Spin conditions in density-matrix bounds: dinitrogen trioxide (N₂O₃) with N2–O2 at 2.4 Å, (6e, 6o)

The model geometry is planar Cs, with these bond lengths in Å: N1–O1 1.16; N1–N2 1.65; N2–O2 1.18; N2–O3 1.18. Angles: O2–N2–N1 112°, O3–N2–N1 114°, O1–N1–N2 109°. Dihedral: O2–N2–N1–O1 0°. From there N2–O2 is set to 2.4 Å, the pieces moving rigidly. H is the Coulomb Hamiltonian of 6 electrons in the 6 natural orbitals of a CASSCF/cc-pVDZ solution, averaged equally over ³A′ and ¹A′, with 16 inner orbitals (14 a′, 2 a″) kept full. This finite model is defined by its integrals in double precision, and its lower bounds say nothing about the continuum.

Orbitals (Cs labels; main atomic weights):
1 (a′): mixed; O3 2p 39%, N2 2p 33%
2 (a′): mixed; O2 2p 52%, O3 2p 20%
3 (a″): π(N2–O2); O2 2p 52%, N2 2p 32%
4 (a″): π*(N2–O2, N2–O3); O2 2p 48%, N2 2p 34%
5 (a′): σ*(N2–O2); O2 2p 47%, N1 2p 19%, O3 2p 17%
6 (a′): σ*(N1–N2); N2 2p 49%, N1 2p 26%

The determinant Φ with occupations |221100⟩ and unpaired spins up lies at −333.0144 hartree. E is H's lowest triplet eigenvalue, in millihartree (mEh) from there, and −E will be called the correlation energy. How much does each way of imposing the spin tighten the lower bound, and can the bounds order the triplet and the singlet of this H?

Energy bounds are rounded outwards (lower ones down, upper ones up). The gaps and percentages that follow come from the printed numbers.

⟨H⟩ is linear in the one- and two-electron density matrices (the moments), so its minimum under conditions that every state obeys is a lower bound, here certified in interval arithmetic. The minimizing moments are called the optimum. With annihilators a, occupations n = a†a and their total N, ⟨B†B⟩ ≥ 0 for any linear combination B of monomials aa (D), a†a† (Q) or a†a (G). For aaa (T1) or a†aa (T2), the three-electron terms cancel in ⟨B†B + BB†⟩ ≥ 0. T2′ is ⟨B†B + CC†⟩ ≥ 0, where C is of type a†aa and B adds single annihilators to it.

Full CI (93 ³A′ functions) gives a state Ψ with the leading weights |221100⟩ 0.375, |201120⟩ 0.213, |212010⟩ 0.198, |210210⟩ 0.160, |111111⟩ 0.021, |211110⟩ 0.0059 and occupations 1.937, 1.166, 1.040, 0.960, 0.835, 0.063. With such a weight, Φ may lie well above the Hartree–Fock determinant, which would make relative gaps look smaller. Ψ proves E ≤ −228.841 and is numerically exact, so a lower bound's gap to that is its own slack. The lowest singlet (¹A′, led by |222000⟩ 0.273, |220200⟩ 0.208) is at most −230.492, the lowest quintet (⁵A′, led by |211110⟩ 0.949, |111111⟩ 0.022) is at most −224.7 and the lowest septet (⁷A′, led by |111111⟩ 1.00) is at most 134.3.

With only ⟨X(N − 6)⟩ = 0, for X = 1 or a†a, every spin is admitted, so the singlet caps the bound at −230.492. ⟨X(S_z − 1)⟩ = 0 admits every S ≥ 1. ⟨S²⟩ = 2 on spin-averaged moments admits mixtures, such as 2/3 singlet and 1/3 quintet (2/3×0 + 1/3×6 = 2). Those trial states give 2/3×(−230.492) + 1/3×(−224.7) ≈ −228.6, which is close to E. One can also fix ⟨S²⟩ together with any S_z of the triplet. In the top component, S_z = 1, which is Ψ's and has 4 ↑ and 2 ↓ electrons, ⟨S₋S₊⟩ = 2 − 1×2 = 0, so ⟨XS₊⟩ = 0 as well.

Lower bounds on E, with gaps over the correlation energy:
imposed | moments | DQG | DQG+T1 | DQG+T1+T2′ | seconds | ⟨S²⟩ at DQG
no spin | 204 | −243.66 (6.5%) | −233.69 (2.1%) | −230.92 (0.91%) | 0.05/0.1/0.6 | 0.75
S², averaged | 204 | −242.67 (6.0%) | −231.80 (1.3%) | −229.408 (0.25%) | 0.05/0.1/0.5 | 2.00
S_z = 1 alone | 500 | −235.85 (3.1%) | −230.031 (0.52%) | −228.911 (0.031%) | 0.2/0.4/2.2 | 2.09
S², S_z = 0 | 500 | −242.66 (6.0%) | −231.73 (1.3%) | −229.275 (0.19%) | 0.2/0.3/2.0 | 2.00
S², S_z = 1, S₊ | 500 | −235.61 (3.0%) | −229.974 (0.50%) | −228.898 (0.025%) | 0.1/0.4/2.2 | 2.00

The top component closes 51% of the averaged DQG gap.

With S_z = 1 alone, the DQG optimum breaks ⟨XS₊⟩ = 0 for X = a†₅↓a₅↑.
term of XS₊ | Ψ | that optimum
a†₁↑a†₅↓a₅↑a₁↓ | −0.010 | −0.004
a†₂↑a†₅↓a₅↑a₂↓ | 0.008 | 0.015
a†₃↑a†₅↓a₅↑a₃↓ | −0.001 | 0.003
a†₄↑a†₅↓a₅↑a₄↓ | −0.001 | 0.003
n₅↓ − n₅↑n₅↓ | 0.014 | 0.022
a†₅↓a†₆↑a₆↓a₅↑ | −0.010 | −0.006
sum | 0.000 | 0.033

Even in the top component, the DQG optimum violates T1, for example on orbitals 1 [mixed], 3 [π(N2–O2)], 4 [π*(N2–O2, N2–O3)] and 6 [σ*(N1–N2)]. Take B₁ = a₄↓a₁↓a₁↑ and B₂ = a₆↓a₃↑a₁↓ (braces are anticommutators).
rounded mean of | Ψ | DQG
{B₁†, B₁} = n₁↑n₁↓n₄↓ + (1−n₁↑)(1−n₁↓)(1−n₄↓) = 1 − n₁↑ − n₁↓ − n₄↓ + n₁↑n₁↓ + n₁↑n₄↓ + n₁↓n₄↓ | 0.172 | 0.154
{B₂†, B₂} = n₁↓n₃↑n₆↓ + (1−n₁↓)(1−n₃↑)(1−n₆↓) | 0.011 | 0.000
{B₁†, B₂} = −[n₁↓ + (1−n₁↓)]a†₁↑a†₄↓a₆↓a₃↑ = −a†₁↑a†₄↓a₆↓a₃↑ | −0.036 | −0.028
In the last column B₂ has a mean square of about zero, which by Cauchy–Schwarz leaves no room for such a cross term. For B = B₁ + 4B₂, ⟨B†B + BB†⟩ = 0.154 + 16×0.000 − 8×0.028 = −0.070, against 0.060 in Ψ. Alone, this 2×2 block gains next to nothing.

There too, the DQG optimum violates T2, for example on orbitals 1, 2 [mixed], 5 [σ*(N2–O2)] and 6 [σ*(N1–N2)]. Take B₁ = a†₅↑a₆↑a₁↑ and B₂ = a†₂↓a₆↑a₁↓.
rounded mean of | Ψ | DQG
{B₁†, B₁} = n₁↑(1−n₅↑)n₆↑ + (1−n₁↑)n₅↑(1−n₆↑) = n₅↑ − n₁↑n₅↑ + n₁↑n₆↑ − n₅↑n₆↑ | 0.0184 | 0.0056
{B₂†, B₂} = n₁↓(1−n₂↓)n₆↑ + (1−n₁↓)n₂↓(1−n₆↑) | 0.0070 | 0.0020
{B₁†, B₂} = −[n₆↑ + (1−n₆↑)]a†₁↑a†₂↓a₅↑a₁↓ = −a†₁↑a†₂↓a₅↑a₁↓ | 0.0023 | 0.0075
In the last column the cross term's size exceeds the Cauchy–Schwarz limit √(0.0056×0.0020) = 0.0033. For B = B₁ − B₂, ⟨B†B + BB†⟩ = 0.0056 + 0.0020 − 2×0.0075 = −0.0074, against 0.0208 in Ψ. Alone, this 2×2 block gives E ≥ −235.57, closing 0.6% of the gap.

With averaged moments, the DQG optimum violates T1, for example on orbitals 2 [mixed], 3 [π(N2–O2)] and 5 [σ*(N2–O2)]. Take B₁ = a₅↑a₃↓a₂↑ and B₂ = a₅↓a₃↑a₂↑.
rounded mean of | averaged Ψ | DQG
{B₁†, B₁} = n₂↑n₃↓n₅↑ + (1−n₂↑)(1−n₃↓)(1−n₅↑) = 1 − n₂↑ − n₃↓ − n₅↑ + n₂↑n₃↓ + n₂↑n₅↑ + n₃↓n₅↑ | 0.134 | 0.055
{B₂†, B₂} = n₂↑n₃↑n₅↓ + (1−n₂↑)(1−n₃↑)(1−n₅↓) | 0.067 | 0.003
{B₁†, B₂} = [n₂↑ + (1−n₂↑)]a†₃↓a†₅↑a₅↓a₃↑ = a†₃↓a†₅↑a₅↓a₃↑ | −0.001 | 0.104
In the last column the cross term's size exceeds the Cauchy–Schwarz limit √(0.055×0.003) = 0.013. For B = B₁ − B₂, ⟨B†B + BB†⟩ = 0.055 + 0.003 − 2×0.104 = −0.150, against 0.203 in the averaged Ψ.

The singlet is bounded with averaged moments and ⟨S²⟩ = 0. With the top component's bounds and the two trial energies, that encloses its height above the triplet.
conditions | singlet ≥ | at least | at most
DQG | −240.50 | −240.50 − (−228.841) = −11.659 | −230.492 − (−235.61) = 5.118
DQG+T1 | −232.88 | −232.88 − (−228.841) = −4.039 | −230.492 − (−229.974) = −0.518
DQG+T1+T2′ | −230.908 | −230.908 − (−228.841) = −2.067 | −230.492 − (−228.898) = −1.594
DQG+T1 proves that the singlet is the lower of the two in these orbitals, and the last rung pins the splitting to a width of 0.473, or 29% of the trial energies' difference.